Casimir bounds for Fe₇Mn as a centred wheel with 7 spokes

Sites 1…7 are Fe³⁺ (s = 5/2); site 8 is Mn³⁺ (s = 2). H = Σ J Sᵢ·Sⱼ over 14 bonds (model values, cm⁻¹):
J = 20 on 1–2, 1–7, 2–3, 3–4, 4–5, 5–6, 6–7
J = 10 on 1–8, 2–8, 3–8, 4–8, 5–8, 6–8, 7–8
Bound E₀, the lowest of its 1,399,680 energies, by splitting H into solvable pieces.

Bounds, including those in the coupled state's steps, are rounded outwards (lower ones down, upper ones up). Gaps, the slack and its shares come from the printed numbers.

If H is a sum of pieces, E₀ is at least the sum of their lowest eigenvalues. S(A) sums the spins on the sites A, so S(A)² = Σ s(s+1) + 2Σ Sᵢ·Sⱼ. Two such spins of sizes a and b, coupled to c (written a ⊗ b → c), have S(A)·S(B) = [c(c+1) − a(a+1) − b(b+1)]/2. Images are under the 14 symmetries generated by (2 7)(3 6)(4 5) and (1 2 3 4 5 6 7).

Minimizing each bond, E₀ ≥ −7×20×(5/2)×(5/2 + 1) − 7×10×2×(5/2 + 1) = −1715. That would need S₈·S(1…7) = −7×7 = −49, below its minimum −37.

A star is a site with some of its neighbours. A linear program shares the couplings among stars:
  10 S₁·S(2,7,8) ≥ −10×(5/2)×(7 + 1) = −200 [7 images]
Pairs in several pieces get their full J: 2×10 = 20 on 1–2 (and pairs equivalent by symmetry). So E₀ ≥ −7×200 = −1400. No weights do better: ⟨Sᵢ·Sⱼ⟩ = −7.5 on 1–2, 1–7, 2–3, 3–4, 4–5, 5–6, 6–7; −5 on 1–8, 2–8, 3–8, 4–8, 5–8, 6–8, 7–8 obeys all such inequalities at this energy. But it makes S(1,2,8)² = 23.5 + 2×(−7.5 − 2×5) = −11.5, below its minimum 0.

Adding triangles:
  7.5 S₁·S(2,7) ≥ −7.5×(5/2)×(5 + 1) = −112.5; likewise S₂·S(1,3), S₃·S(2,4), S₄·S(3,5), S₅·S(4,6), S₆·S(5,7) and S₇·S(1,6)
  2.5 S(1,2,8)² ≥ 0; likewise S(1,7,8)², S(2,3,8)², S(3,4,8)², S(4,5,8)², S(5,6,8)² and S(6,7,8)²
Pairs in several pieces get their full J: 2×7.5 + 5 = 20 on 1–2; 2×5 = 10 on 1–8 (and pairs equivalent by symmetry). Subtract the squares' s(s+1) terms, 35×8.75 + 17.5×6 = 411.25. So E₀ ≥ −7×112.5 − 411.25 = −1198.75. Bicliques such as S(1,3)·S(2,8) gain nothing.

S(A)², S(B)² and S(A)·S(B) commute, so mixed pieces are solvable too, bonded or not:
  (413/237) S(1…8)² ≥ (413/237)×(1/2)×(3/2) = 413/316
  −4 S₁·S(3,4,5,6) + (5/3) S(3,4,5,6)² is least at 5/2 ⊗ 3 → 11/2: −4×(15/2) + (5/3)×12 = −10 [7 images]
  (772/237) S₁·S(2,7,8) + (193/237) S(2,7,8)² is least at 5/2 ⊗ 5 → 5/2: (772/237)×(−15) + (193/237)×30 = −1930/79 [7 images]
  −(448/237) S₁·S(3,6) + (140/237) S(3,6)² is least at 5/2 ⊗ 4 → 13/2: −(448/237)×10 + (140/237)×20 = −560/79 [7 images]
Pairs in several pieces get their full J: 826/237 + 3×10/3 + 2×772/237 = 20 on 1–2; 826/237 + 2×10/3 + 386/237 − 2×448/237 − 2×4 = 0 on 1–3; 826/237 + 10/3 + 280/237 − 2×4 = 0 on 1–4; 826/237 + 772/237 + 2×386/237 = 10 on 1–8 (and pairs equivalent by symmetry). Subtract the squares' s(s+1) terms, (18613/237)×(35/4) + (588/79)×6 = 693791/948. So E₀ ≥ 413/316 − 7×10 − 7×1930/79 − 7×560/79 − 693791/948 = −242018/237.

Any state's mean energy bounds E₀ from above. A collinear state with 2, 3, 5, 7 down frustrates 1–8, 2–3, 4–8, 6–8 and gives −6×125 − 4×50 + 3×50 + 125 = −675. In a coupled state Sᵢ acts as gᵢS(A) (projection theorem), with g = 1 at first. Joining A to B adds the energy K times the product S(A)·S(B), where K = Σ J gᵢgⱼ over the bonds between them:
  Align S(1,6) to 5: g = 1/2.
  Align S(5,8) to 9/2: g = 4/9 for s = 2 and 5/9 for s = 5/2, inner bonds 10×5 = 50.
  S(1,6) with S₇, 5 ⊗ 5/2 → 5/2: product (8.75 − 30 − 8.75)/2 = −15, K = 2×20×(1/2) = 20, energy −300; g scales by (30 − 15)/8.75 = 12/7 and −5/7.
  S(1,6,7) with S(5,8), 5/2 ⊗ 9/2 → 2: product (6 − 8.75 − 24.75)/2 = −13.75, K = 2×10×(4/9)×(6/7) + 20×(5/9)×(6/7) + 10×(−5/7)×(4/9) = 880/63, energy −12100/63; g scales by (8.75 − 13.75)/6 = −5/6 and 11/6.
  S(1,5,6,7,8) with S₄, 2 ⊗ 5/2 → 1/2: product (0.75 − 6 − 8.75)/2 = −7, K = 20×(55/54) + 10×(22/27) = 770/27, energy −5390/27; g scales by (6 − 7)/0.75 = −4/3 and 7/3.
  S(1,4…8) with S₃, 1/2 ⊗ 5/2 → 2: product (6 − 0.75 − 8.75)/2 = −1.75, K = 20×(7/3) + 10×(−88/81) = 2900/81, energy −5075/81; g scales by (0.75 − 1.75)/6 = −1/6 and 7/6.
  S(1,3…8) with S₂, 2 ⊗ 5/2 → 1/2: product (0.75 − 6 − 8.75)/2 = −7, K = 20×(−10/63) + 20×(7/6) + 10×(44/243) > 21.9694, energy < −153.785.
So E₀ ≤ 50 − 300 − 12100/63 − 5390/27 − 5075/81 − 153.785 < −858.13, with S = 1/2.

method | certified E₀ | relative gap to −965.06
14 bonds | ≥ −1715.00 | 78%
+ 148 stars | ≥ −1400.00 | 45%
+ 7 triangles | ≥ −1198.75 | 24%
+ 7 bicliques | ≥ −1198.75 | 24%
22 pieces as above | ≥ −1021.18 | 5.8%
SDP, ⟨O†O⟩ ≥ 0 for O linear in the spins (4 moments, <0.1 s) | ≥ −1131.31 | 17%
SDP, O quadratic (44 moments, <0.1 s) | ≥ −981.82 | 1.7%
collinear | ≤ −675.00 | 30%
coupled | ≤ −858.13 | 11%
matrix-product state (80 multiplets kept, S = 1/2, 2 s) | ≤ −965.06 | 0

Uncertified ⟨Sᵢ·Sⱼ⟩, averaged over images, in the matrix-product state (coupled state in brackets): −6.57 (−5.69) on 1–2, −0.64 (−0.88) on 1–8. The last split's slack, −965.06 + 1021.18 = 56.12, divides among its pieces by how far their means in that state (from unrounded correlations) exceed their minima:
piece | mean | minimum | share with images
−4 S₁·S(3,4,5,6) + (5/3) S(3,4,5,6)² | −6.43 | −10 | 45%
(772/237) S₁·S(2,7,8) + (193/237) S(2,7,8)² | −21.78 | −1930/79 | 33%
−(448/237) S₁·S(3,6) + (140/237) S(3,6)² | −5.3 | −560/79 | 22%
(413/237) S(1…8)² | 413/316 | 413/316 | 0%